A few dressed operators in place of all of T1 and T2: 8 electrons in 7 orbitals of the molecule H₄N₂O (SMILES NON) with its O–N3 bond stretched to 3.30 Å

The molecule H₄N₂O (SMILES NON, with its heavy atoms numbered from the left), with its O–N3 bond stretched from 1.44 to 3.30 Å. Bond lengths in Å: N1–O 1.39; N3–H6 1.02. We keep 8 electrons in 7 localized RHF/cc-pVDZ orbitals, and freeze the other 18. Filled in the mean field: 1 = σ(N1–O), 2 = σ(O–N3), 3 = σ(N3–H6), 4 = p(O). Empty: 5 = σ*(N1–O–N3), 6 = σ*(N1–O), 7 = σ*(N3–H6).

H = Σ h_pq E_pq + ½ Σ (pq|rs)(E_pq E_rs − δ_qr E_ps), where E_pq = a_p†a_q + b_p†b_q, and a and b annihilate up and down electrons. Our bounds are for this finite model, defined by these rounded integrals, with h_pq = h_qp, (pq|rs) = (qp|rs) = (rs|pq) and all others zero. Repulsion integrals under 5 were replaced by their mean field. All energies are in millihartree.
h11 = −3961, h22 = −3113, h33 = −2774, h44 = −3696, h55 = −2851, h66 = −2970, h77 = −1737, h12 = −107, h15 = 43, h16 = 574, h23 = −21, h25 = −594, h26 = 43, h27 = −10, h34 = −1, h35 = 10, h37 = −184, h56 = −68, h57 = 15, h67 = 4
(11|11) = 786, (11|22) = 415, (11|33) = 139, (11|44) = 602, (11|55) = 368, (11|66) = 719, (11|77) = 136, (22|22) = 448, (22|33) = 305, (22|44) = 481, (22|55) = 414, (22|66) = 405, (22|77) = 284, (33|33) = 779, (33|44) = 148, (33|55) = 370, (33|66) = 136, (33|77) = 677, (44|44) = 789, (44|55) = 392, (44|66) = 591, (44|77) = 145, (55|55) = 429, (55|66) = 369, (55|77) = 343, (66|66) = 714, (66|77) = 133, (77|77) = 654
(12|12) = 25, (14|14) = 39, (15|15) = 14, (16|16) = 206, (23|23) = 18, (24|24) = 23, (25|25) = 221, (26|26) = 17, (27|27) = 8, (35|35) = 25, (37|37) = 166, (45|45) = 15, (46|46) = 29, (56|56) = 18, (57|57) = 14
(11|12) = 29, (11|15) = −28, (11|16) = −34, (11|25) = 192, (11|26) = −14, (11|37) = 8, (11|56) = 11, (22|12) = 13, (22|16) = −105, (22|23) = 5, (22|25) = 83, (22|26) = −6, (22|35) = −5, (22|37) = 53, (22|56) = 9, (33|12) = −14, (33|15) = 22, (33|16) = −11, (33|25) = −179, (33|27) = 5, (33|37) = 54, (44|12) = 25, (44|15) = −20, (44|16) = −177, (44|23) = 6, (44|25) = 246, (44|26) = −9, (44|37) = 8, (44|56) = 23, (55|16) = −53, (55|37) = 83, (55|56) = 7, (66|12) = 23, (66|15) = −27, (66|16) = −20, (66|23) = 5, (66|25) = 191, (66|26) = −11, (66|37) = 7, (66|56) = 12, (77|12) = −12, (77|15) = 19, (77|16) = −10, (77|25) = −160, (77|37) = 14
(12|15) = 11, (12|16) = −9, (12|25) = 19, (12|26) = −17, (12|56) = −16, (14|46) = −30, (15|25) = −19, (15|26) = −12, (15|37) = 6, (15|56) = −8, (16|25) = −79, (16|56) = −15, (23|27) = 9, (23|35) = −21, (23|57) = −13, (24|45) = 18, (25|26) = −6, (25|37) = −57, (25|56) = 12, (26|56) = 12, (27|35) = −12, (27|57) = −11, (35|57) = 16

Can we bound the energy E of the lowest singlet to within 0.3 with a few well-chosen sums of cubic operators? The variational 2-RDM (two-electron reduced density matrix) lower bound, or bootstrap, is a semidefinite program. Its unknowns are the one- and two-body moments (expectation values), and it minimizes ⟨H⟩ under conditions that the true state meets. The moments that it finds, the minimizer, need not be those of any state. They can be taken real, and averaged over spin rotations. We start with the sum rules ⟨N⟩ = 8, ⟨E_pq N⟩ = 8⟨E_pq⟩ and ⟨S²⟩ = 0, and with ⟨O†O⟩ ≥ 0 for every O that removes two electrons (the P condition), adds two (Q) or moves one (G). The three-index conditions T1 and T2 are large, so we impose them only on a few chosen operators, such as eigenvectors of their matrices at the current minimizer. Each can give a separate inequality, or a row of a small matrix, which covers their combinations too. At each step we try further conditions, shortlist them by their results, and from that list keep the cheapest that meets the target, or else the cheapest that gains at least half as much as the best.

For orbital 1, say, α1 = a1†a1, β1 = b1†b1, α1′ = 1 − α1, n1 = E11, m1 = 2 − n1, S1 is its spin, and z1 and d1 project on zero and double occupation. A configuration lists the number of electrons in each orbital. The upper bound comes from a trial state, here the lowest singlet eigenvector, at −16323.699. Its main configurations, with their weights rounded down, are 2222000 68.7%, 2022200 26.5%, 2122100 1.6%, 0222020 0.78%, 2202002 0.53%, 1122110 0.32%. Numbers are computed in floating point unless they are called proved. Proved bounds are rounded outwards. Unproved energies and gains can be off by 1 in their last digit, as we round them so that they add up. Working uses the printed numbers, an expectation value given without working uses the unrounded moments, and a 0 may be a small number rounded.

Step 1. P, Q and G give −16329.576, which leaves a gap of 5.877. We show a few of the moments, rounded, in units of 10⁻⁴. We mostly pick ones that differ a lot from the trial state's, or that a test below depends on.
moment | meaning | trial state | minimizer
d6 | σ*(N1–O) doubly occupied | 118 | 150
m1n7 | holes in σ(N1–O) times electrons in σ*(N3–H6) | 6 | 210
m3n6 | holes in σ(N3–H6) times electrons in σ*(N1–O) | 5 | 212
n6n7 | electrons in σ*(N1–O) times electrons in σ*(N3–H6) | 6 | 228
E61² | a pair from σ(N1–O) to σ*(N1–O) | −2107 | −2216
E21E65 | electrons from σ(N1–O) to σ(O–N3) and from σ*(N1–O–N3) to σ*(N1–O) | 657 | 1017
E51E62 | electrons from σ(N1–O) to σ*(N1–O–N3) and from σ(O–N3) to σ*(N1–O) | 445 | 841
Against the trial state, the minimizer changes the terms of H that move no electrons by +5.59. Among the others, it saves most on moving two electrons from σ(N1–O) and σ(O–N3) to σ*(N1–O–N3) and σ*(N1–O) (−2.57), then a pair from σ(N1–O) to σ*(N1–O) (−2.24), then two electrons from σ(O–N3) and σ(N3–H6) to σ*(N1–O–N3) and σ*(N3–H6) (−2.20).

Erdahl's T1 condition is ⟨O†O + OO†⟩ ≥ 0 for any sum O of products of three annihilators. The three-body terms cancel. T2 is like T1, but for products of a creator followed by two annihilators.
We count one eigenvector for each spin multiplet, and mark the quartets with a star. T1's lowest eigenvalues are −59, −46, −43, −40, −37, −32, −29, −29, −26. T2's lowest eigenvalues are −101, −87, −80, −78, −76, −72, −69, −67, −66. The lowest eigenvector of T2 begins 0.69 a6†b6a5 − 0.36 a6†a6b5 − 0.33 a5†b5a5 + 0.32 b6†b6b5 − 0.14 a5†b2a2. These terms carry 84% of its weight, and on their own give ⟨O†O + OO†⟩ = 133, so the small terms are what makes it negative.

To find the numbered tests, we scan thousands of simple three-index inequalities at the minimizer, and pick a few that it breaks, favouring short ones with a large estimated gain.

(1) This tests the amplitude for moving two electrons from σ(N1–O) and σ*(N1–O–N3) to σ(O–N3) and σ*(N1–O) with the T2 operators u = b6†a1a6 and v = b5†a2a6, writing (u,v) for ⟨u†v + vu†⟩.
(u,u) = ⟨α1α6β6′ + α1′α6′β6⟩ = ⟨½ n6 − d6 + ⅔ S1·S6⟩ = ½(329) − 150 + ⅔(−13) ≈ 5.8
(v,v) = ⟨α2β5′α6 + α2′β5α6′⟩ = ⟨½ n6 + ¼ m2n5 − ¼ m2n6 − ¼ n5n6 + ⅓ S2·S5 + ⅓ S2·S6 + ⅓ S5·S6⟩ = ½(329) + ¼(11073) − ¼(279) − ¼(300) + ⅓(−111) + ⅓(7) + ⅓(−18) ≈ 2747
(u,v) = ⟨−a2†b6†b5a1⟩ = ⟨−⅓ E21E65 − ⅙ E61E25⟩ = −⅓(1017) − ⅙(−465) = −261.5
For O = 11u + v, (O,O) = 121(5.8) + 2747 + 22(−261.5) ≈ −2304, which is impossible. The trial state gives 1309. Mixing in 2304/3613 ≈ 64% of the trial state would repair it, so alone it can close at most that much of the gap.

T2′ extends T2 by letting each of its two squares add its own single annihilators, on any of the same orbitals, to O. Three sets in braces give the orbitals for each of O's three factors. Hastings's perturbative operators are [T, a_p] for empty p and [T†, a_p] for filled p, where T = ½ Σ (pi|qj) E_pi E_qj/(ε_i + ε_j − ε_p − ε_q), over filled i, j and empty p, q, has the double excitations of first-order perturbation theory, and ε is the diagonal of the Fock matrix.
A condition's cost is its number of Lagrange multipliers: one for an equation or inequality, and r(r + 1)/2 for each spin block with r rows, which makes 3724 for P, Q and G. Its gain is the rise in the bound when we add it and solve again.
condition | cost | gain
lowest T1 eigenvector | 1 | 0.440
lowest T2 eigenvector | 1 | 1.042
(1) alone | 1 | 0.475
7 lowest T1 eigenvectors as separate inequalities | 7 | 1.196
7 lowest T2 eigenvectors as separate inequalities | 7 | 1.292
14 lowest T2 eigenvectors as separate inequalities | 14 | 1.334
7 lowest T1 eigenvectors as one matrix | 28 | 1.565
7 lowest T2 eigenvectors as one matrix | 28 | 1.619
T1 on {2,5}{3,7}{3,7} | 39 | 1.435
14 lowest T1 eigenvectors as one matrix | 105 | 1.864
T2′ on the commutators [H, a_p] | 231 | 0.076
T2′ on the perturbative operators | 231 | 0.000
We keep the lowest T2 eigenvector, and the gap falls to 4.835.

Step 2.
moment | meaning | trial state | minimizer
m4 | holes in p(O) | 7 | 83
n6n7 | electrons in σ*(N1–O) times electrons in σ*(N3–H6) | 6 | 179
S5·S6 | spin correlation of σ*(N1–O–N3) and σ*(N1–O) | −26 | −63
S6·S7 | spin correlation of σ*(N1–O) and σ*(N3–H6) | 0 | 16
E51E62 | electrons from σ(N1–O) to σ*(N1–O–N3) and from σ(O–N3) to σ*(N1–O) | 445 | 771

T1's lowest eigenvalues are −48, −45, −43, −40, −35, −32, −28, −27, −26. T2's lowest eigenvalues are −82, −79, −72, −70, −67, −66, −65, −62, −61. The lowest eigenvector of T2 begins 0.40 a2†b5a5 + 0.28 a5†a5b2 + 0.27 a2†b2a2 + 0.24 a2†a5b2 + 0.22 b5†b5b2. These terms carry 42% of its weight, and on their own give ⟨O†O + OO†⟩ = 65.

(2) This tests the spins and occupations of σ*(N1–O–N3), σ*(N1–O) and σ*(N3–H6) with the T2 operators u = b6†a5a6 and v = b7†a5a7.
(u,u) = ⟨α5α6β6′ + α5′α6′β6⟩ = ⟨½ n6 − d6 + ⅔ S5·S6⟩ = ½(333) − 134 + ⅔(−63) = −9.5, which is already impossible
(v,v) = ⟨α5α7β7′ + α5′α7′β7⟩ = ⟨½ n7 − d7 + ⅔ S5·S7⟩ = ½(212) − 96 + ⅔(−29) ≈ −9.3, which is already impossible
(u,v) = ⟨−a6†b7†b6a7⟩ = ⟨⅔ S6·S7⟩ = ⅔(16) ≈ 10.7
For O = u − v, (O,O) = −9.5 + (−9.3) − 2(10.7) ≈ −40, which is impossible. The trial state gives 13.7. So alone it can close at most 40/53.7 ≈ 74% of the gap.

To search for good orbitals for a type of condition, we estimate the gains of many choices, solve with up to three of the most promising, and list the best. Other candidates may just take the orbitals of a numbered test. In all we solve with 12 conditions, and list 10.
condition | cost | gain
lowest T1 eigenvector | 1 | 0.137
lowest T2 eigenvector | 1 | 0.222
(2) alone | 1 | 0.193
7 lowest T1 eigenvectors as separate inequalities | 7 | 0.186
7 lowest T2 eigenvectors as separate inequalities | 7 | 0.274
7 lowest T1 eigenvectors as one matrix | 28 | 0.403
7 lowest T2 eigenvectors as one matrix | 28 | 0.556
7 lowest T2 eigenvectors in one matrix with those kept | 36 | 0.597
T2 on {2,5,6}†{3}{3,7} | 51 | 0.463
14 lowest T1 eigenvectors as one matrix | 92 | 0.668
We keep the 7 lowest T2 eigenvectors as one matrix, and the gap falls to 4.279.

Step 3.
moment | meaning | trial state | minimizer
d6 | σ*(N1–O) doubly occupied | 118 | 134
m4 | holes in p(O) | 7 | 84
S4·S5 | spin correlation of p(O) and σ*(N1–O–N3) | 0 | −38
S5·S6 | spin correlation of σ*(N1–O–N3) and σ*(N1–O) | −26 | −61
E51E62 | electrons from σ(N1–O) to σ*(N1–O–N3) and from σ(O–N3) to σ*(N1–O) | 445 | 726

T1's lowest eigenvalues are −46, −42, −36, −33, −32, −29, −25, −23, −22. T2's lowest eigenvalues are −70, −64, −62, −61, −61, −60, −57, −53, −52. The lowest eigenvector of T2 begins 0.33 a7†b7a2 + 0.29 a5†b5a5 − 0.23 a7†b7a5 + 0.23 a5†a7b3 − 0.23 a7†a7b2. These terms carry 35% of its weight, and on their own give ⟨O†O + OO†⟩ = 252.

(3) This tests the amplitude for moving an electron from σ(N1–O) to σ*(N1–O) with the T2 operators u = b6†a5a6 and v = b6†a1a5.
(u,u) = ⟨α5α6β6′ + α5′α6′β6⟩ = ⟨½ n6 − d6 + ⅔ S5·S6⟩ = ½(331) − 134 + ⅔(−61) ≈ −9.2, which is already impossible
(v,v) = ⟨α1α5β6′ + α1′α5′β6⟩ = ⟨½ n5 − ¼ m1n5 + ¼ m1n6 − ¼ n5n6 + ⅓ S1·S5 + ⅓ S1·S6 + ⅓ S5·S6⟩ = ½(5720) − ¼(239) + ¼(552) − ¼(232) + ⅓(7) + ⅓(−15) + ⅓(−61) ≈ 2857
(u,v) = ⟨−a6†a1α5 + a6†a1β6⟩ = ⟨½ E61n6 − ⅙ E61n5 + ⅙ E51E65⟩ = ½(51) − ⅙(−601) + ⅙(195) ≈ 158
For O = 19u − v, (O,O) = 361(−9.2) + 2857 − 38(158) ≈ −6468, which is impossible. The trial state gives 1019.

Eigenvectors halfway to the trial state are taken at the mean of its moments and the minimizer's.
We solve with 12 conditions, and list 10.
condition | cost | gain
lowest T1 eigenvector | 1 | 0.136
(3) alone | 1 | 0.236
7 lowest T1 eigenvectors as separate inequalities | 7 | 0.203
7 lowest T2 eigenvectors as separate inequalities | 7 | 0.327
14 lowest T2 eigenvectors as separate inequalities | 14 | 0.412
7 lowest T1 eigenvectors as one matrix | 28 | 0.366
7 lowest T1 eigenvectors halfway to the trial state as one matrix | 28 | 0.498
7 lowest T2 eigenvectors as one matrix | 28 | 0.502
7 lowest T2 eigenvectors in one matrix with those kept | 120 | 0.681
T1 on {7}{3,5}{1,2,3,5,7} | 120 | 0.615
We keep the 14 lowest T2 eigenvectors as separate inequalities, and the gap falls to 3.867.

Step 4.
moment | meaning | trial state | minimizer
m4 | holes in p(O) | 7 | 92
z1 | σ(N1–O) empty | 113 | 119
S1·S2 | spin correlation of σ(N1–O) and σ(O–N3) | −43 | −66
S4·S5 | spin correlation of p(O) and σ*(N1–O–N3) | 0 | −43
E51E62 | electrons from σ(N1–O) to σ*(N1–O–N3) and from σ(O–N3) to σ*(N1–O) | 445 | 707
Against the trial state, the minimizer changes the terms of H that move no electrons by +2.25. Among the others, it saves most on moving two electrons from σ(N1–O) and σ(O–N3) to σ*(N1–O–N3) and σ*(N1–O) (−2.00), then two electrons from σ(O–N3) and σ(N3–H6) to σ*(N1–O–N3) and σ*(N3–H6) (−1.67), then a pair from p(O) to σ*(N1–O) (−1.22).

T1's lowest eigenvalues are −39, −34, −30, −27, −24, −22, −20, −19, −18. T2's lowest eigenvalues are −61, −58, −55, −52, −50, −46, −46, −44, −44. The lowest eigenvector of T2 begins 0.37 a5†b5a5 + 0.32 a7†b7a2 + 0.24 a5†b2a2 − 0.23 a7†b7a5 − 0.22 a7†a7b2. These terms carry 40% of its weight, and on their own give ⟨O†O + OO†⟩ = 197.

(4) This tests the amplitude for moving an electron from σ(N1–O) to σ*(N1–O) with the T2 operators u = b1†a1a2 and v = b1†a2a6.
(u,u) = ⟨α1β1′α2 + α1′β1α2′⟩ = ⟨½ m1 − z1 + ⅔ S1·S2⟩ = ½(309) − 119 + ⅔(−66) = −8.5, which is already impossible
(v,v) = ⟨β1′α2α6 + β1α2′α6′⟩ = ⟨½ m2 − ¼ m1m2 + ¼ m1n6 − ¼ m2n6 + ⅓ S1·S2 + ⅓ S1·S6 + ⅓ S2·S6⟩ = ½(5667) − ¼(156) + ¼(550) − ¼(176) + ⅓(−66) + ⅓(−14) + ⅓(−1) = 2861
(u,v) = ⟨−a6†a1β1′ + a6†a1α2′⟩ = ⟨−½ E61m1 + ⅙ E61m2 + ⅙ E62E21⟩ = −½(59) + ⅙(−577) + ⅙(−171) ≈ −154
For O = 20u + v, (O,O) = 400(−8.5) + 2861 + 40(−154) = −6699, which is impossible. The trial state gives 712.

We solve with 11 conditions, and list 10.
condition | cost | gain
lowest T2 eigenvector | 1 | 0.133
(4) with any coefficients | 3 | 0.163
7 lowest T1 eigenvectors as separate inequalities | 7 | 0.139
7 lowest T2 eigenvectors as separate inequalities | 7 | 0.172
14 lowest T1 eigenvectors as separate inequalities | 14 | 0.175
7 lowest T1 eigenvectors as one matrix | 28 | 0.188
7 lowest T1 eigenvectors halfway to the trial state as one matrix | 28 | 0.546
7 lowest T2 eigenvectors as one matrix | 28 | 0.217
T2 on {1}†{1,2}{2,6} | 34 | 0.181
7 lowest T2 eigenvectors in one matrix with those kept | 407 | 0.715
We keep the 7 lowest T1 eigenvectors halfway to the trial state as one matrix, and the gap falls to 3.321.

Step 5.
moment | meaning | trial state | minimizer
m4 | holes in p(O) | 7 | 63
m3n7 | holes in σ(N3–H6) times electrons in σ*(N3–H6) | 347 | 373
S4·S5 | spin correlation of p(O) and σ*(N1–O–N3) | 0 | −30
E32² | a pair from σ(O–N3) to σ(N3–H6) | 55 | 196
E51E62 | electrons from σ(N1–O) to σ*(N1–O–N3) and from σ(O–N3) to σ*(N1–O) | 445 | 561

T1's lowest eigenvalues are −32, −27, −27, −23, −22, −21, −19, −18, −16. T2's lowest eigenvalues are −53, −48, −44, −44, −41, −39, −38, −38, −37. The lowest eigenvector of T2 begins 0.40 a6†b6a5 − 0.38 a7†b7a5 + 0.32 b7†b6b1 + 0.24 b6†b6b5 + 0.23 a7†a6b1. These terms carry 52% of its weight, and on their own give ⟨O†O + OO†⟩ = 20.

(5) This tests the amplitude for moving a pair from σ(O–N3) to σ(N3–H6) with the T1 operators u = a3b3a7 and v = a2b2a7.
(u,u) = ⟨α3β3α7 + α3′β3′α7′⟩ = ⟨½ n7 + z3 − ½ m3n7⟩ = ½(195) + 87 − ½(373) = −2, which is already impossible
(v,v) = ⟨α2β2α7 + α2′β2′α7′⟩ = ⟨½ n7 + z2 − ½ m2n7⟩ = ½(195) + 2697 − ½(101) = 2744
(u,v) = ⟨a3†b3†b2a2⟩ = ⟨½ E32²⟩ = ½(196) = 98
For O = 20u − v, (O,O) = 400(−2) + 2744 − 40(98) = −1976, which is impossible. The trial state gives 2160. So alone it can close at most 1976/4136 ≈ 48% of the gap.

We solve with 12 conditions, and list 10.
condition | cost | gain
lowest T2 eigenvector | 1 | 0.055
(5) alone | 1 | 0.017
7 lowest T1 eigenvectors as separate inequalities | 7 | 0.080
7 lowest T2 eigenvectors as separate inequalities | 7 | 0.131
7 lowest T1 eigenvectors halfway to the trial state as one matrix | 22 | 0.284
7 lowest T1 eigenvectors as one matrix | 28 | 0.122
7 lowest T2 eigenvectors as one matrix | 28 | 0.154
T2 on {2,5,6}†{3}{5,7} | 99 | 0.146
7 lowest T1 eigenvectors in one matrix with those kept | 105 | 0.189
7 lowest T2 eigenvectors in one matrix with those kept | 407 | 0.489
We keep the 7 lowest T1 eigenvectors halfway to the trial state as one matrix, and the gap falls to 3.037.

Step 6.
moment | meaning | trial state | minimizer
d7 | σ*(N3–H6) doubly occupied | 79 | 85
m4 | holes in p(O) | 7 | 49
S4·S5 | spin correlation of p(O) and σ*(N1–O–N3) | 0 | −24
S6·S7 | spin correlation of σ*(N1–O) and σ*(N3–H6) | 0 | 9
E61E52 | electrons from σ(N1–O) to σ*(N1–O) and from σ(O–N3) to σ*(N1–O–N3) | 517 | 602

T1's lowest eigenvalues are −24, −23, −20, −17, −16, −16*, −15, −14, −13*. T2's lowest eigenvalues are −45, −39, −36, −35, −33, −32, −31*, −30, −30. The lowest eigenvector of T2 begins 0.55 a6†b6a5 + 0.32 b6†b6b5 − 0.31 a6†b6a2 + 0.27 b7†b6b1 − 0.23 a6†a6b5. These terms carry 63% of its weight, and on their own give ⟨O†O + OO†⟩ = 28.

(6) This tests the amplitude for moving an electron from σ(O–N3) to σ*(N1–O–N3) with the T2 operators u = b7†a5a7, v = b6†a5a6 and w = b7†a2a7.
(u,u) = ⟨α5α7β7′ + α5′α7′β7⟩ = ⟨½ n7 − d7 + ⅔ S5·S7⟩ = ½(193) − 85 + ⅔(−25) ≈ −5.2, which is already impossible
(v,v) = ⟨α5α6β6′ + α5′α6′β6⟩ = ⟨½ n6 − d6 + ⅔ S5·S6⟩ = ½(303) − 131 + ⅔(−28) ≈ 1.8
(w,w) = ⟨α2α7β7′ + α2′α7′β7⟩ = ⟨½ n7 − d7 + ⅔ S2·S7⟩ = ½(193) − 85 + ⅔(3) = 13.5
(u,v) = ⟨−a6†b7†b6a7⟩ = ⟨⅔ S6·S7⟩ = ⅔(9) = 6
(u,w) = ⟨a5†a2α7 − a5†a2β7⟩ = ⟨−⅙ E52n7 − ⅓ E72E57⟩ = −⅙(−16) − ⅓(−23) ≈ 10.3
(v,w) = 0
For O = 2u − v − w, (O,O) = 4(−5.2) + 1.8 + 13.5 − 4(6) − 4(10.3) + 2(0) ≈ −71, which is impossible. The trial state gives 18.1. So alone it can close at most 71/89.1 ≈ 80% of the gap.

We solve with 12 conditions, and list 10.
condition | cost | gain
lowest T1 eigenvector | 1 | 0.065
(6) alone | 1 | 0.074
7 lowest T1 eigenvectors as separate inequalities | 7 | 0.096
7 lowest T2 eigenvectors as separate inequalities | 7 | 0.177
7 lowest T1 eigenvectors as one matrix | 22 | 0.121
7 lowest T2 eigenvectors as one matrix | 22 | 0.215
7 lowest T2 eigenvectors halfway to the trial state as one matrix | 22 | 0.312
T2 on {1,6}†{1,6}{2,5} | 172 | 0.358
7 lowest T1 eigenvectors in one matrix with those kept | 193 | 0.385
7 lowest T2 eigenvectors in one matrix with those kept | 381 | 0.504
We keep the 7 lowest T2 eigenvectors halfway to the trial state as one matrix, and the gap falls to 2.725.

We stop here, at our limit of six steps.

These six additions cost 115, and fall short of the target. Leaving out each addition in turn would lose 0.232, 0.511, 0.356, 0.994, 0.482 and 0.312. For comparison, P, Q and G would leave 1.517 with all of T1 at a cost of 6958, or 0.072 with all of T2′ at a cost of 74781.

For the conditions that we kept, the Lagrange multipliers write H as a constant plus terms with nonnegative expectation values (a sum-of-squares certificate, too long to print). Rounding them and the trial state, checking in exact arithmetic and rounding the result outwards proves −16326.424 ≤ E ≤ −16323.698.
Evaluating the certificate in the trial state shows where the remaining gap is, rounded so as to add up: 0.190 in P, 0.366 in Q, 1.170 in G, 0.176 in step 1's addition, 0.265 in step 2's addition, 0.198 in step 3's addition, 0.190 in step 4's addition, 0.100 in step 5's addition and 0.070 in step 6's addition.